The curvature of the energy in N for atoms coupled to cavities on a bow tie

The bonds ⟨ij⟩ are 1–2, 1–3, 2–3, 3–4, 3–5, 4–5. N bosonic excitations hop by −Σ t(bᵢ†bⱼ + bⱼ†bᵢ). On sites 1, 2, 4 and 5 a two-level atom holds at most one, at energy δ, and elsewhere a cavity holds any number, at energy 0. With E(N) the lowest eigenvalue, is G = E(N + 1) + E(N − 1) − 2E(N) positive?
  (a) N = 2; t = 1; δ = −2
  (b) N = 2; t = 1; δ = −1

Bounds are rounded outwards (lower ones down, upper ones up). Percentages come from the rounded numbers as printed.

(a) Take N = 1. Use the symmetric wavefunction ψ of the N positions, labelled by the sites' occupations. A hop from a site with n bosons then carries a factor n. No off-diagonal element is positive, so by Perron–Frobenius some ground state is nonnegative and has every symmetry. Up to the site permutations (1 4 2 5) and (1 2), the amplitudes (with their weights) are ψ₁ on 10000 (4), ψ₂ on 00100 (1). The weight w counts the configurations that share an amplitude, times N!/Π nᵢ!. H is symmetric for the squared norm Σ wψ², and ⟨H⟩ = Σ wψ(Hψ)/Σ wψ². On the amplitudes, H acts as
  (Hψ)₁ = −3ψ₁ − ψ₂
  (Hψ)₂ = −4ψ₁
For any positive ψ, the lowest level is a weighted average of the entry-by-entry ratios Hψ/ψ, as the overlap of ψ with that nonnegative ground state shows. So the least ratio is a lower bound (Barta), while ⟨H⟩ is an upper bound. ψ = (1, 1) gives Hψ = (−4, −4), and the ratios are all equal, so E(1) = −4.

Take N = 2. The amplitudes (with their weights) are ψ₁ on 11000 (4), ψ₂ on 10100 (8), ψ₃ on 10010 (8), ψ₄ on 00200 (1). Now
  (Hψ)₁ = −4ψ₁ − 2ψ₂
  (Hψ)₂ = −ψ₁ − 3ψ₂ − 2ψ₃ − ψ₄
  (Hψ)₃ = −2ψ₂ − 6ψ₃
  (Hψ)₄ = −8ψ₂
ψ = (17, 29, 40, 32) gives Hψ = (−126, −216, −298, −232), with ratios of about −7.41, −7.45, −7.45, −7.25. The least gives E(2) ≥ −7.45, and ⟨H⟩ = (−8568 − 50112 − 95360 − 7424)/(1156 + 6728 + 12800 + 1024) ≤ −7.4379.

Take N = 3. The amplitudes (with their weights) are ψ₁ on 11100 (12), ψ₂ on 11010 (24), ψ₃ on 10200 (12), ψ₄ on 10110 (24), ψ₅ on 00300 (1). Now
  (Hψ)₁ = −4ψ₁ − 2ψ₂ − 2ψ₃
  (Hψ)₂ = −ψ₁ − 7ψ₂ − 2ψ₄
  (Hψ)₃ = −2ψ₁ − 3ψ₃ − 4ψ₄ − ψ₅
  (Hψ)₄ = −2ψ₂ − 2ψ₃ − 6ψ₄
  (Hψ)₅ = −12ψ₃
ψ = (16, 23, 23, 24, 29) gives Hψ = (−156, −225, −226, −236, −276), with ratios of about −9.75, −9.78, −9.83, −9.83, −9.52. The least gives E(3) ≥ −59/6 ≥ −9.8334, and ⟨H⟩ = (−29952 − 124200 − 62376 − 135936 − 8004)/(3072 + 12696 + 6348 + 13824 + 841) ≤ −9.8003.

Hence G ≥ −9.8334 − 4 − 2·(−7.4379) = 1.0424 and G ≤ −9.8003 − 4 − 2·(−7.45) = 1.0997, a range of 5.3% of the uncertified numerical value 1.076. So G > 0, and at any chemical potential μ strictly between −3.4379 and −2.3955, E − μN is lower at N = 2 than at 1 or 3.

(b) Take N = 1. Up to the site permutations (1 4 2 5) and (1 2), the amplitudes (with their weights) are ψ₁ on 10000 (4), ψ₂ on 00100 (1). Now
  (Hψ)₁ = −2ψ₁ − ψ₂
  (Hψ)₂ = −4ψ₁
ψ = (17, 21) gives Hψ = (−55, −68), with ratios of about −3.24, −3.24. The least gives E(1) ≥ −68/21 ≥ −3.2381, and ⟨H⟩ = (−3740 − 1428)/(1156 + 441) = −5168/1597 ≤ −3.2360.

Take N = 2. The amplitudes (with their weights) are ψ₁ on 11000 (4), ψ₂ on 10100 (8), ψ₃ on 10010 (8), ψ₄ on 00200 (1). Now
  (Hψ)₁ = −2ψ₁ − 2ψ₂
  (Hψ)₂ = −ψ₁ − 2ψ₂ − 2ψ₃ − ψ₄
  (Hψ)₃ = −2ψ₂ − 4ψ₃
  (Hψ)₄ = −8ψ₂
ψ = (15, 29, 30, 39) gives Hψ = (−88, −172, −178, −232), with ratios of about −5.87, −5.93, −5.93, −5.95. The least gives E(2) ≥ −232/39 ≥ −5.9488, and ⟨H⟩ = (−5280 − 39904 − 42720 − 9048)/(900 + 6728 + 7200 + 1521) ≤ −5.9301.

Take N = 3. The amplitudes (with their weights) are ψ₁ on 11100 (12), ψ₂ on 11010 (24), ψ₃ on 10200 (12), ψ₄ on 10110 (24), ψ₅ on 00300 (1). Now
  (Hψ)₁ = −2ψ₁ − 2ψ₂ − 2ψ₃
  (Hψ)₂ = −ψ₁ − 4ψ₂ − 2ψ₄
  (Hψ)₃ = −2ψ₁ − 2ψ₃ − 4ψ₄ − ψ₅
  (Hψ)₄ = −2ψ₂ − 2ψ₃ − 4ψ₄
  (Hψ)₅ = −12ψ₃
ψ = (14, 14, 25, 20, 38) gives Hψ = (−106, −110, −196, −158, −300), with ratios of about −7.57, −7.86, −7.84, −7.9, −7.89. The least gives E(3) ≥ −79/10 = −7.9, and ⟨H⟩ = (−17808 − 36960 − 58800 − 75840 − 11400)/(2352 + 4704 + 7500 + 9600 + 1444) ≤ −7.8440.

Hence G ≥ −7.9 − 3.2381 − 2·(−5.9301) = 0.7221 and G ≤ −7.844 − 3.236 − 2·(−5.9488) = 0.8176, a range of 12% of the numerical value 0.779. So G > 0, and at any chemical potential μ strictly between −2.692 and −1.9699, E − μN is lower at N = 2 than at 1 or 3.